12 repelling beads joined by 16 springs

Classical beads a to l move in a plane. Each of the springs ab, aj, bc, bj, bl, cd, de, ef, eg, el, fg, gh, gk, hi, ij, jk has the energy r²/2, and each of the 66 pairs of beads adds −ln r, r being their distance. Springs can cross. Enclose the lowest energy E₀.

Bounds are rounded outwards (lower ones down, upper ones up), the best c down, and energies in other dimensions up. Unless stated otherwise, gaps come from the printed bounds.

For any w > 0, −ln r ≥ m(w) − wr²/2 with m = (1 + ln w)/2, and equality at w = 1/r². Giving each pair a weight w leaves Σ m(w) plus a quadratic form in the positions, with the matrix Ω = L − L(w), where L is the springs' graph Laplacian and L(w) that of the weights. So Ω ⪰ 0 proves E₀ ≥ Σ m(w).

Equal weights. The degrees are 2, 4, 2, 2, 4, 2, 4, 2, 2, 4, 2, 2, and det(λ − L) = λ(λ − 2)(λ² − 6λ + 6)(λ² − 8λ + 14)(λ³ − 8λ² + 14λ − 6)(λ³ − 8λ² + 18λ − 10). Its lowest nonzero root, 0.6511, must cover the eigenvalue 12w of L(w), so w = 0.05425 (rounded down) and E₀ ≥ −63.17.

Paths. There are 16, 26, 21, 3 pairs at graph distances D = 1, 2, 3, 4. Try w = c/D². By Cauchy–Schwarz a pair's r² is at most D times the sum of r² along a shortest path, so it loads each spring there by c/D, shared equally among such paths. The loads, divided by c, are
bj eg: 1 + 4/2 + (13/2)/3 + 1/4 = 5.4167
bl el gk jk: 1 + 4/2 + (9/2)/3 + (1/2)/4 = 4.625
bc de gh ij: 1 + 4/2 + 4/3 + 1/4 = 4.5833
cd hi: 1 + 2/2 + 4/3 + 1/4 = 3.5833
ab aj ef fg: 1 + 2/2 + 2/3 + (1/2)/4 = 2.7917
Loads up to 1 keep Ω ⪰ 0, so c ≈ 0.1846. The unrounded c gives m ≈ −0.3447, −1.0379, −1.4434, −1.7310 and E₀ ≥ −68.01. Testing Ω directly allows c = 0.279, for −54.38.

Free weights. E is convex in the Gram matrix of the beads, so its minimum in 11 dimensions is easy to find, and its unrounded distances give the best w, here rounded down.
pairs | D | r | w | m | r in 2D
ab aj ef fg | 1 | 1.709 | 0.342 | −0.03647 | 1.71
bc de gh ij | 1 | 2.351 | 0.18 | −0.35740 | 2.37
bj eg | 1 | 2.362 | 0.179 | −0.36018 | 2.37
bl el gk jk | 1 | 1.890 | 0.279 | −0.13827 | 1.85
cd hi | 1 | 1.837 | 0.296 | −0.10870 | 1.85
ac ai df fh | 2 | 3.959 | 0.0638 | −0.87600 | 3.99
ak al fk fl | 2 | 3.465 | 0.0832 | −0.74325 | 3.44
bd ce gi hj | 2 | 3.479 | 0.0826 | −0.74687 | 3.51
be gj | 2 | 3.579 | 0.078 | −0.77552 | 3.61
bi cj dg eh | 2 | 4.611 | 0.047 | −1.02880 | 4.65
bk ek gl jl | 2 | 3.367 | 0.0881 | −0.71464 | 3.32
cl dl hk ik | 2 | 2.076 | 0.231 | −0.23267 | 2.01
ad ah cf fi | 3 | 5.176 | 0.0373 | −1.14438 | 5.22
ae ag bf fj | 3 | 4.956 | 0.0407 | −1.10076 | 4.99
bg ej | 3 | 4.288 | 0.0543 | −0.95662 | 4.32
bh cg dj ei | 3 | 5.276 | 0.0359 | −1.16351 | 5.32
ci dh | 3 | 6.705 | 0.0222 | −1.40383 | 6.77
ck dk hl il | 3 | 5.057 | 0.039 | −1.12210 | 5.07
kl | 3 | 3.382 | 0.0874 | −0.71863 | 3.21
af | 4 | 6.049 | 0.0273 | −1.30043 | 6.08
ch di | 4 | 6.952 | 0.0206 | −1.44123 | 7.02
Ω has the diagonal 0.839, 2.593, 0.945, 0.945, 2.593, 0.839, 2.593, 0.945, 0.945, 2.593, 0.472, 0.472, and exact elimination finds only the positive pivots 0.839, 2.08, 0.654, 0.260, 0.652, 0.586, 0.319, 0.191, 0.01, 0.009, 0.001. So E₀ ≥ −49.732. Weights of 14 digits (0.01 s) give −49.679, and with the best of 150 descents in 2D,
−49.679 ≤ E₀ ≤ −49.666.

Relative to the spring energy, which the virial theorem fixes at 33, the gap is 41% with equal weights, 56% with paths, 14% with the best c and 0.039% with free weights. The relaxed optimum spans 3 dimensions (numerically), with Σx² = 55.6, 34.5, 0.652 along its principal axes. The trial has Σx² = 56.6, 35.0. Of the gap, from unrounded values, 0.8% is the quadratic form Ω, and the tangents lose 99.2%, led by the rows of cl (34.2%), kl (22.2%) and bl (12.6%). The best energies found in 1D (−27.447) and in 3D (−49.678) obey the same bound.